Bounds on the magnetization curve of the spin-1/2 Heisenberg antiferromagnet on the stacked ruby lattice, J = (3/4, 1, 1/4)

Spins 1/2 sit on the infinite stacked ruby lattice (identical layers directly above each other). Its 3D cell has six sites (A1 to A6), and A4(0,1,0) is A4 shifted by (0,1,0) cells. Each cell's 18 bonds form three symmetry classes:
class 1, J₁ = 3/4: A1–A3, A1–A6, A2–A4, A2–A5, A3–A6, A4–A5 (in a layer, making triangles)
class 2, J₂ = 1: A1–A2, A1–A4(0,1,0), A2–A3(−1,0,0), A3–A5(0,1,0), A4–A6(−1,0,0), A5–A6 (in a layer, making hexagons)
class 3, J₃ = 1/4: A1–A1(0,0,1), A2–A2(0,0,1), A3–A3(0,0,1), A4–A4(0,0,1), A5–A5(0,0,1), A6–A6(0,0,1) (between layers, making chains)
H = Σ J Sᵢ·Sⱼ − h Σ Sᶻᵢ counts each bond once, with ħ = 1. Bound the ground-state energy per site e at every h ≥ 0, and the field h* at which all spins become polarized.

Decimal bounds and ranges are rounded outwards (lower ends down, upper ends up). Gaps and the trial energy's size come from the rounded bounds.

Let c₁, c₂, c₃ be the mean of ⟨S·S⟩ over each class, and m that of ⟨Sᶻ⟩. Then e = (3/4)c₁ + c₂ + (1/4)c₃ − hm. A piece with total spin T has Tᶻ ≤ T, so any rising line under its levels, plotted against T, is an operator inequality in Tᶻ. Averaged over the piece's symmetry copies, it holds for these means in any state. S₁, S₂, … are a piece's spins as listed, and a sum of spins shares its letter with its quantum number.

The bond A1–A3 has levels −3/4, 1/4 at T = 0, 1, so c₁ ≥ max[−3/4, 2m − 3/4].
The bond A1–A2 likewise gives c₂ ≥ max[−3/4, 2m − 3/4].
The bond A1–A1(0,0,1) likewise gives c₃ ≥ max[−3/4, 2m − 3/4].
(a) On the triangle {A1, A3, A6}, T = S₁+S₂+S₃ gives S₁·S₂ + S₁·S₃ + S₂·S₃ = (1/2)T(T+1) − 9/8. Its lowest level for each T is −3/4, 3/4 at T = 1/2, 3/2, and Tᶻ averages to 3m. So
  3c₁ ≥ max[−3/4, (9/2)m − 3/2].
(b) On the three-arm star {A1, A2, A1(0,0,1), A4(0,1,0)}, K = S₂+S₃+S₄ and T = S₁+K give S₁·K = (1/2)T(T+1) − (1/2)K(K+1) − 3/8. Its lowest level for each T is −3/4, −5/4, 3/4 at T = 0, 1, 2, and Tᶻ averages to 4m. So
  2c₂ + c₃ ≥ max[−5/4, 8m − 13/4].
(c) On the 5-site piece {A1, A2, A4(0,1,0), A3, A6}, K = S₄+S₅, L = S₂+S₃+K and T = S₁+L give 2S₁·L + S₄·S₅ = T(T+1) − L(L+1) + (1/2)K(K+1) − 3/2. Its lowest level for each T is −11/4, −11/4, 9/4 at T = 1/2, 3/2, 5/2, and Tᶻ averages to 5m. So
  5c₁ + 4c₂ ≥ max[−11/4, 25m − 41/4].
(d) On the square {A1, A2(0,0,1), A2, A1(0,0,1)} (opposite corners first), K = S₁+S₂, L = S₃+S₄ and T = K+L give K·L = (1/2)T(T+1) − (1/2)L(L+1) − (1/2)K(K+1). Its lowest level for each T is −2, −1, 1 at T = 0, 1, 2, and Tᶻ averages to 4m. So
  2c₂ + 2c₃ ≥ max[−2, 4m − 2, 8m − 3].

Minimizing e under these, with c₁ ≤ 1/4, c₂ ≤ 1/4, c₃ ≤ 1/4 and |m| ≤ 1/2, gives a broken line:
h | optimal c₁, c₂, c₃ | optimal m | e ≥
0 to 1/5 | −1/4, −3/8, −1/2 | 1/16 | −11/16 − (1/16)h
1/5 to 4/5 | −3/20, −1/2, −1/4 | 1/8 | −27/40 − (1/8)h
4/5 to 25/8 | −29/124, −49/124, −1/4 | 11/62 | −157/248 − (11/62)h
25/8 to 29/8 | −1/8, −1/4, −1/4 | 1/4 | −13/32 − (1/4)h
above 29/8 | 1/4, 1/4, 1/4 | 1/2 | 1/2 − (1/2)h
As e is concave in h, and its slope is at least −1/2, only the corners need proof, each by a positive combination of the inequalities:
  h = 0: e = (1/8)c₁ + (1/4)(2c₂ + c₃) + (1/8)(5c₁ + 4c₂) ≥ −1/32 − 5/16 − 11/32 = −11/16
  h = 1/5: e = (3/20)(2c₂ + c₃) + (3/20)(5c₁ + 4c₂) + (1/10)(c₂ + c₃ − 2m) ≥ −3/16 − 33/80 − 1/10 = −7/10
  h = 4/5: e = (3/20)(c₂ − 2m) + (3/20)(5c₁ + 4c₂) + (1/4)(c₂ + c₃ − 2m) ≥ −9/80 − 33/80 − 1/4 = −31/40
  h = 25/8: e = (3/4)(c₂ − 2m) + (3/8)(2c₁ − 3m) + (1/4)(c₂ + c₃ − 2m) ≥ −9/16 − 3/8 − 1/4 = −19/16
  h = 29/8: e = (c₂ − 2m) + (1/4)(c₃ − 2m) + (3/8)(2c₁ − 3m) ≥ −3/4 − 3/16 − 3/8 = −21/16

Trial states give upper bounds. In the cone state the spins have azimuth 0° at A1, 180° at A2, 120° at A3, 300° at A4, 60° at A5, 240° at A6, advancing by 120°, 240° and 180° per cell along the axes, and one polar angle θ. So e ≤ −(13/32) sin²θ + (1/2) cos²θ − (1/2)h cos θ, which is least at cos θ = (8/29)h, up to 1.
State 1 has all spins up: c₁ = 1/4, c₂ = 1/4, c₃ = 1/4 and m = 1/2, so e ≤ 1/2 − (1/2)h.

The pieces are added one at a time below. Gaps are relative to 0.406, the size of the trial energy at h = 0. The last column is what the inequalities allow once e is at most the trial energy, before that is rounded.
h | e ≥ from bonds | with (a) | with (b) | with (c) | with (d) | e ≤ | gap | m over its saturated value
0 | −1.500 | −1.125 | −0.875 | −0.688 | −0.688 | −0.406 (cone) | 69% | ≤ 0.50
1 | −1.500 | −1.125 | −0.875 | −0.850 | −0.811 | −0.475 (cone) | 83% | ≤ 0.64
2 | −1.500 | −1.125 | −1.042 | −1.025 | −0.988 | −0.682 (cone) | 75% | ≤ 0.78
3 | −1.500 | −1.209 | −1.209 | −1.202 | −1.166 | −1.026 (cone) | 34% | 0.23 to 0.92

Above h = 29/8 the lower bound equals the polarized state's energy, so h* ≤ 29/8 = 3.625. The cone is lower than that state up to h = 29/8. So h* = 29/8 exactly.